The hyperfine ground state of a colour centre with 5 nuclei

A spin 1, S₁, has H = Σ A S₁·I (model values, MHz) with 1 × ²⁹Si (I = 1/2, A = 50), 3 × ¹³C (I = 1/2, A = 24) and 1 × ¹³C (I = 1/2, A = 8). Bound the lowest energy E₀.

Bounds are rounded outwards (lower ones down, upper ones up), term by term in the sums for δ. Errors come from the printed bounds.

E₀ is at least the sum of the minima of H's parts, and for spins a ≤ b a dot product lies between −a(b+1) and ab. Nucleus by nucleus, E₀ ≥ −50×(1/2)×(1 + 1) − 3×24×(1/2)×(1 + 1) − 8×(1/2)×(1 + 1) = −130.

Call the groups' total spins S₂ to S₄. A star of bonds has no sign problem, so by Perron–Frobenius the ground state has each at its largest size, K = 1/2 for S₂, 3×1/2 = 3/2 for S₃ and 1/2 for S₄. Lieb–Mattis gives its total spin, S = |1/2 + 3/2 + 1/2 − 1| = 3/2. The collinear state gives E₀ ≤ −1×(50×1/2 + 24×3/2 + 8×1/2) = −65, and group by group E₀ ≥ −50×(1/2)×(1 + 1) − 24×1×(3/2 + 1) − 8×(1/2)×(1 + 1) = −118.

Slice the couplings into nested layers, each with one coupling to a sum of spins S(…):
  26 S₁·S₂ ≥ −26×(1/2)×(1 + 1) = −26
  16 S₁·S(2,3) ≥ −16×1×(2 + 1) = −48
  8 S₁·S(2,3,4) ≥ −8×1×(5/2 + 1) = −28
So E₀ ≥ −102.

Split S₁ into 2 spins 1/2, and minimize each alone. For spin 1/2 and A > 0 the ground state has every group up and the central spin down, mixed with single flip-flops. Its energy is −ΣAK/2 − δ, where the secular equation reads δ = Σ A²K/(2ΣAK + 2δ − A). Here 2ΣAK = 130 and A²K = 50²×1/2 = 1250, 24²×3/2 = 864, 8²×1/2 = 32. The right side falls with δ, so upper and lower bounds alternate, starting from half the largest A:
  δ ≤ 25 gives δ ≥ 1250/130 + 864/156 + 32/172 ≥ 9.61 + 5.53 + 0.18 = 15.32
  δ ≥ 15.32 gives δ ≤ 1250/110.64 + 864/136.64 + 32/152.64 ≤ 11.3 + 6.33 + 0.21 = 17.84
  δ ≤ 17.84 gives δ ≥ 1250/115.68 + 864/141.68 + 32/157.68 ≥ 10.805 + 6.098 + 0.202 = 17.105
  δ ≥ 17.105 gives δ ≤ 1250/114.21 + 864/140.21 + 32/156.21 ≤ 10.945 + 6.163 + 0.205 = 17.313
So E₀ ≥ −2×(130/4 + 17.313) = −99.626.

From above, couple spins of sizes a and b to c (a ⊗ b → c), step by step. In a coupled state Sᵢ acts as gᵢS(X) (projection theorem), with g = 1 at first. Joining X to Y adds the energy G times the product S(X)·S(Y), where G = Σ A gᵢgⱼ over the bonds between them:
  Align S(2,3) to 2: g = 1/4 for spin 1/2 and 3/4 for spin 3/2.
  S₁ with S(2,3), 1 ⊗ 2 → 1: product (2 − 2 − 6)/2 = −3, G = 50×(1/4) + 24×(3/4) = 30.5, energy −91.5; g scales by (2 − 3)/2 = −1/2 and 3/2.
  S(1,2,3) with S₄, 1 ⊗ 1/2 → 3/2: product (3.75 − 2 − 0.75)/2 = 0.5, G = 8×(−1/2) = −4, energy −2.
So E₀ ≤ −91.5 − 2 = −93.5, with S = 3/2.

Diagonalizing 8 states certifies −96.729 ≤ E₀ ≤ −96.728 MHz. Measured from the upper end, and relative to the 31.728 that it gains below the collinear state, the errors are 105% for nuclei, 67% for groups, 17% for layers, 9.1% for δ and 10% for the coupled state. At total Sᶻ = 3/2, ⟨Sᶻ⟩ ≈ −0.520 for S₁, 0.280 for S₂, 1.249 for S₃ and 0.492 for S₄, which add up to it apart from rounding.